Spectral gap of a quantum graph with 13 vertices and 20 wires

The wires are AB, AK, BC, BD, BJ, CI, DE, DF, DH, EH, EI, FI, FK, GI, GM, IJ of length 1; AH, CL, FG, JK of length 2. The Hamiltonian is −d²/dx², with ψ continuous and outgoing slopes that add up to zero at each vertex, so λ₁ = 0. Bound the gap λ₂. How far does it rise when two vertices are merged?

Bounds are rounded outwards (lower ones down, upper ones up). Percentages and ratios come from the printed bounds.

Cutting CL or GM disconnects the graph, so rearrangement compares it only with an interval of the same length 24 (Nicaise): λ₂ ≥ π²/576 ≥ 0.0171.

From above, take ψ linear on each wire, with A = −1, B = 1, C = 4, D = −1, E = −1, F = −1, G = −2, H = −2, I = 0, J = 0, K = −1, L = 12, M = −2.

wire | ℓ | ∫ψ′² | ∫ψ | ∫ψ²
AB | 1 | 4 | 0 | 1/3
AH | 2 | 1/2 | −3 | 14/3
AK | 1 | 0 | −1 | 1
BC | 1 | 9 | 5/2 | 7
BD | 1 | 4 | 0 | 1/3
BJ | 1 | 1 | 1/2 | 1/3
CI | 1 | 16 | 2 | 16/3
CL | 2 | 32 | 16 | 416/3
DE | 1 | 0 | −1 | 1
DF | 1 | 0 | −1 | 1
DH | 1 | 1 | −3/2 | 7/3
EH | 1 | 1 | −3/2 | 7/3
EI | 1 | 1 | −1/2 | 1/3
FG | 2 | 1/2 | −3 | 14/3
FI | 1 | 1 | −1/2 | 1/3
FK | 1 | 0 | −1 | 1
GI | 1 | 4 | −1 | 4/3
GM | 1 | 0 | −2 | 4
IJ | 1 | 0 | 0 | 0
JK | 2 | 1/2 | −1 | 2/3
all | 24 | 151/2 | 3 | 530/3

With its mean removed, λ₂ ≤ (151/2)/(530/3 − 3²/24) = 1812/4231 ≤ 0.4283.

On all such functions, ∫ψ′² − 0.39∫ψ² has the diagonal (1.98, 3.48, 1.98, 3.48, 2.61, 2.85, 1.98, 1.98, 4.35, 1.98, 1.98, 0.24, 0.87) and the off-diagonals −1.065 for ℓ = 1 and −0.63 for ℓ = 2. Of its pivots 1.98, 2.91, 1.59, 2.99, 2.23, 2.41, 1.82, 0.012, −185, 2.70, 2.36, 0.040, 0.205, one is negative, so these functions' gap exceeds 0.39. The rest of a general ψ vanishes at the vertices, adds its energy without a cross term, and costs at least π²/4. By Cauchy–Schwarz, 1/λ₂ ≤ 1/0.39 + 4/π², so λ₂ ≥ 0.3367. Dividing the wires into equal elements, the same two arguments give:

length | nodes | lower | upper | width/upper | time
1 | 17 | 0.369 | 0.385 | 4.2% | 2 ms
1/2 | 41 | 0.3717 | 0.3753 | 0.96% | 3 ms
1/4 | 89 | 0.37222 | 0.37311 | 0.24% | 8 ms
1/8 | 185 | 0.37234 | 0.37257 | 0.062% | 30 ms

On a wire of length ℓ, a solution of energy k² is fixed by its end values, which allows an exact count. The number of levels below k² is Σ⌊kℓ/π⌋ plus the number of negative Gaussian pivots of the vertex matrix with diagonal Σ cot kℓ and off-diagonals −1/sin kℓ.

Here every kℓ is below π, so only the pivots count.

k | pivots, A to M | count
0.61022 | 3.23, 4.78, 2.59, 4.93, 3.67, 3.93, 2.94, −0.026, 232, 4.32, 3.87, 0.011, 0.0012 | 1
0.61023 | 3.23, 4.78, 2.59, 4.93, 3.67, 3.93, 2.94, −0.026, 231, 4.32, 3.87, 0.011, −1.4×10⁻⁵ | 2

The count alone gives 0.372368 ≤ λ₂ ≤ 0.372381, and its lower bound is 22 times the first one.

Merging is one constraint, so the new gap lies between λ₂ and λ₃. The same count gives λ₃ ≤ 0.4852, and is repeated for eight of the 78 pairs, starting where the trial ψ differs most.

merged | trial ψ at its vertices | new λ₂ ≥ | new λ₂ ≤ | change of midpoint
G with L | −2, 12 | 0.46245 | 0.46246 | +24%
C with L | 4, 12 | 0.48393 | 0.48395 | +30%
B with C | 1, 4 | 0.44014 | 0.44016 | +18%
H with I | −2, 0 | 0.37863 | 0.37864 | +1.7%
D with G | −1, −2 | 0.37257 | 0.37258 | +0.05%
F with H | −1, −2 | 0.37256 | 0.37257 | +0.05%
A with F | −1, −1 | 0.37259 | 0.37261 | +0.06%
I with J | 0, 0 | 0.37260 | 0.37261 | +0.06%

Among these, the largest rise is 30%, for C with L.